Weighted Anderson clusters for a spin-(1, ½, ½, 2) Heisenberg strip with four sites and one square per cell

Each cell n ∈ ℤ has spins aₙ, bₙ, cₙ and dₙ of lengths 1, ½, ½ and 2 (ħ = 1), and

H = Σₙ [aₙ·bₙ + aₙ·cₙ + aₙ·aₙ₊₁ + bₙ·dₙ + cₙ·dₙ].

Bound the ground-state energy per cell, e, by sharing each coupling among its copies in a finite cluster, equally and then optimally.

Gaps and percentage ranges come from the printed, rounded bounds, and the ranges are rounded outwards (lower ends down, upper ends up).

If the translates of K add up to H, then e is at least K's lowest level. All bounds are verified and rounded outwards. On the consecutive sites a₁, b₁, c₁, d₁, a₂ (written a₁…a₂), equal shares give

K = a₁·b₁ + a₁·c₁ + a₁·a₂ + b₁·d₁ + c₁·d₁.

The lowest sectors of K begin at −3.732 for total spin 0 (3 multiplets), −5.602 for 1 (8), −4.890 for 2 (10) and −3.273 for 3 (8). So e ≥ −5.602.

On a₁…b₂, equal shares give

K = (1/2) (a₁·b₁ + a₂·b₂) + a₁·c₁ + a₁·a₂ + b₁·d₁ + c₁·d₁.

The lowest sectors of K begin at −5.254 for total spin ½ (11 multiplets), −5.6132 for 3/2 (18), −4.564 for 5/2 (18) and −2.693 for 7/2 (12). So e ≥ −5.614.

The lowest multiplet has ⟨a₁·b₁⟩ = −0.42 and ⟨a₂·b₂⟩ = −0.72. To first order, moving part of a positive coupling to a copy with a higher mean raises the level. Optimizing and rounding gives

K = 0.75 a₁·b₁ + 0.25 a₂·b₂ + a₁·c₁ + a₁·a₂ + b₁·d₁ + c₁·d₁.

The lowest sectors of K begin at −5.396 for total spin ½, −5.5672 for 3/2, −4.701 for 5/2 and −2.973 for 7/2. So e ≥ −5.568. This cluster's −5.567 in the table below uses the shares before rounding.

Matrix-product states of bond dimension χ give e ≤ −4.665 (χ = 2), −5.019 (χ = 4), −5.120 (χ = 8), −5.129 (χ = 16) and −5.132 (χ = 32 to 48). For 9 of the 14 clusters tried, picked by their results, the table has the lower bound with equal shares, that level's total spin, and the bound with optimized shares. A gap is the distance to −5.132 as a fraction of |e| ≈ 5.132.

cluster | spins | states | equal shares | total spin | gap | optimized | gap | time
a₁…a₂ | 5 | 180 | −5.602 | 1 | 9.2% | −5.602 | 9.2% | 0.01 s
a₁…b₂ | 6 | 360 | −5.614 | 3/2 | 9.4% | −5.567 | 8.5% | 0.02 s
a₁…c₂ | 7 | 720 | −5.605 | 2 | 9.2% | −5.535 | 7.9% | 0.03 s
a₁…d₂ | 8 | 3600 | −5.535 | 0 | 7.9% | −5.535 | 7.9% | 0.02 s
b₁…a₃ | 8 | 3600 | −5.739 | degenerate | 12% | −5.602 | 9.2% | 0.06 s
c₁…b₃ | 8 | 3600 | −5.709 | degenerate | 11% | −5.567 | 8.5% | 0.06 s
d₁…c₃ | 8 | 3600 | −5.605 | degenerate | 9.2% | −5.535 | 7.9% | 0.09 s
a₁…a₃ | 9 | 10800 | −5.302 | 1 | 3.3% | −5.288 | 3.0% | 0.2 s
a₁…b₃ | 10 | 21600 | −5.384 | ½ | 4.9% | −5.288 | 3.0% | 0.9 s

So −5.288 ≤ e ≤ −5.132. The lower bound comes from the row a₁…a₃, whose shares are listed below. On a₁…c₂ optimizing gains 0.070. With the rest kept equal, reweighting aₙ·bₙ alone recovers 42% of the unrounded gain; aₙ·cₙ alone, 42% (separate gains need not add up).

On a₁…a₃, the rounded shares below, listed from left to right, prove e ≥ −5.288. At the optimum, some state of the lowest level gives all copies of a term one mean. The means are uncertified.

term | copies' means at equal shares | new shares | common mean at the optimum | trial state
aₙ·bₙ | −0.59, −0.52 | 0.57, 0.43 | −0.549 | −0.541
aₙ·cₙ | −0.59, −0.52 | 0.57, 0.43 | −0.549 | −0.541
aₙ·aₙ₊₁ | −1.30, −1.48 | 0.58, 0.42 | −1.379 | −1.236
bₙ·dₙ | −1.37, −1.43 | 0.72, 0.28 | −1.405 | −1.407
cₙ·dₙ | −1.37, −1.43 | 0.72, 0.28 | −1.405 | −1.407

The classical energy is −4, so fluctuations deepen it by 28.3 to 32.2%. Linear spin-wave theory gives −5.0833, above [−5.288, −5.132].

With coupling J on cₙ·dₙ, the cluster a₁…b₂ has these rounded best shares. The upper bounds use χ ≤ 16.

J | equal-share bound | shares of aₙ·bₙ | e ≥ | e ≤
0.25 | −4.682 | 0.9, 0.1 | −4.588 | −4.130
0.5 | −4.959 | 0.75, 0.25 | −4.897 | −4.445
1.5 | −6.318 | 0.75, 0.25 | −6.276 | −5.843
2 | −7.041 | 0.75, 0.25 | −7.000 | −6.570